A strict-correlation bound on the ground state of four electrons hopping on 7 sites of a simple cubic lattice

A finite lattice model has four spin-polarized electrons, at most one per site. The sites are A (0,0,0), B (1,0,0), C (2,0,0), D (1,0,1), E (0,1,1), F (1,1,1), G (1,0,2). The softened Coulomb pair energy 240/(r + 1) is rounded to w = 120, 99, 88, 80, 74, 70 at squared distances r² = 1, 2, 3, 4, 5, 6. An attraction −w to each of B, E and F (−170 on the site itself) gives the rounded site energies v = A −307, B −357, C −278, D −339, E −378, F −389, G −267. With n_i counting the particles on site i, the Hamiltonian is Ĥ = T + Σ v_i n_i + W, where W is the total repulsion and T hops with amplitude −t = −30 along the bonds AB, BC, BD, DF, DG, EF. E₀ is its lowest eigenvalue.

Bounds are rounded outwards (lower ones down, upper ones up). Gaps come from the printed numbers.

The pair energies are
    B   C   D  E   F   G
A 120  80  99 99  88  74
B     120 120 88  99  80
C          99 70  88  74
D             99 120 120
E                120  88
F                     99

Upper bounds. Without hopping, a best configuration (list of occupied sites) is ABEF, with repulsion 120 + 99 + 88 + 88 + 99 + 120 = 614 and site energy −1431, so E₀ ≤ −817. A trial vector from diagonalizing 35 states gives E₀ ≤ −884.16, with ⟨n⟩ = A 0.17, B 0.68, C 0.17, D 0.49, E 1.00, F 0.96, G 0.53. Gaps are relative to the 67.16 that hopping gains.

Lower bounds. For any potential u, Ĥ = (T + Σ (v_i + u_i) n_i) + (W − Σ u_i n_i). The first part describes free fermions, and is at least the sum of its lowest filled levels, which are rounded down here. The second is classical, and is at least its minimum over the 35 configurations.
1. Take u = 0. The filled levels sum to −423.44 − 391.09 − 359.61 − 325.68 = −1499.82. The classical minimum is 485, at ACEG. So E₀ ≥ −1014.82 (gap 195%).
2. Take u = −v, which leaves bare hopping. The filled levels sum to −61.59 − 36.26 − 17.10 + 0.00 = −114.95. The classical minimum is 614 − 1431 = −817, at ABEF (tied with BCEF, BDEF and BEFG). So E₀ ≥ −931.95 (gap 71%).
3. Take the mean field of the trial occupations, Σ_{j≠i} w_ij ⟨n_j⟩, rounded and shifted: u = (67, 26, 38, 94, 0, 30, 22). The filled levels sum to −402.43 − 357.25 − 340.09 − 267.42 = −1367.19. The classical minimum is 546 − 221 = 325, at ACDG. So E₀ ≥ −1042.19 (gap 235%).
4. Maximize over u, which is Kohn–Sham theory with the strictly correlated functional, and round: u = (29, 54.3, 0, 75.7, 46.7, 74.7, 3.7). The filled levels sum to −360.08 − 341.82 − 305.37 − 278.02 = −1285.29. The classical minimum is 546 − 151.4 = 394.6, at ACDE (tied with ACDF, ACEF, BDEF and BEFG). So E₀ ≥ −890.69 (gap 9.7%).

Before u is rounded, mixtures of the free ground states and of the classical minima share one density, A 0.37, B 0.63, C 0.37, D 0.42, E 0.96, F 0.83, G 0.42 (uncertified). The gap of 6.53 has two sources: the trial vector lies 1.00 above step 4's sum of levels and 5.53 above its classical minimum. Eight of the vector's likeliest configurations are
configuration | repulsion W | Σu | W − Σu above its minimum | probability
BEFG | 88 + 99 + 80 + 120 + 88 + 99 = 574 | 179.4 | 0 | 0.342
BDEF | 120 + 88 + 99 + 99 + 120 + 120 = 646 | 251.4 | 0 | 0.266
CDEF | 99 + 70 + 88 + 99 + 120 + 120 = 596 | 197.1 | 4.3 | 0.081
ADEF | 99 + 99 + 88 + 99 + 120 + 120 = 625 | 226.1 | 4.3 | 0.081
AEFG | 99 + 88 + 74 + 120 + 88 + 99 = 568 | 154.1 | 19.3 | 0.066
CEFG | 70 + 88 + 74 + 120 + 88 + 99 = 539 | 125.1 | 19.3 | 0.066
BDEG | 120 + 88 + 80 + 99 + 120 + 88 = 595 | 180.4 | 20 | 0.029
BCEF | 120 + 88 + 99 + 70 + 88 + 120 = 585 | 175.7 | 14.7 | 0.020

Changing the hopping, with u optimized anew and each gap relative to that hopping's gain:
t | E₀ ≥, with u = 0 | E₀ ≥, best u | E₀ ≤ | gap
2 | −978.2 | −819.92 | −819.28 | 28%
8 | −981.0 | −832.80 | −829.29 | 29%
20 | −995.8 | −862.70 | −857.44 | 13%
30 | −1014.9 | −890.69 | −884.16 | 9.7%
80 | −1146.1 | −1065.12 | −1056.01 | 3.8%
200 | −1592.7 | −1521.83 | −1512.22 | 1.4%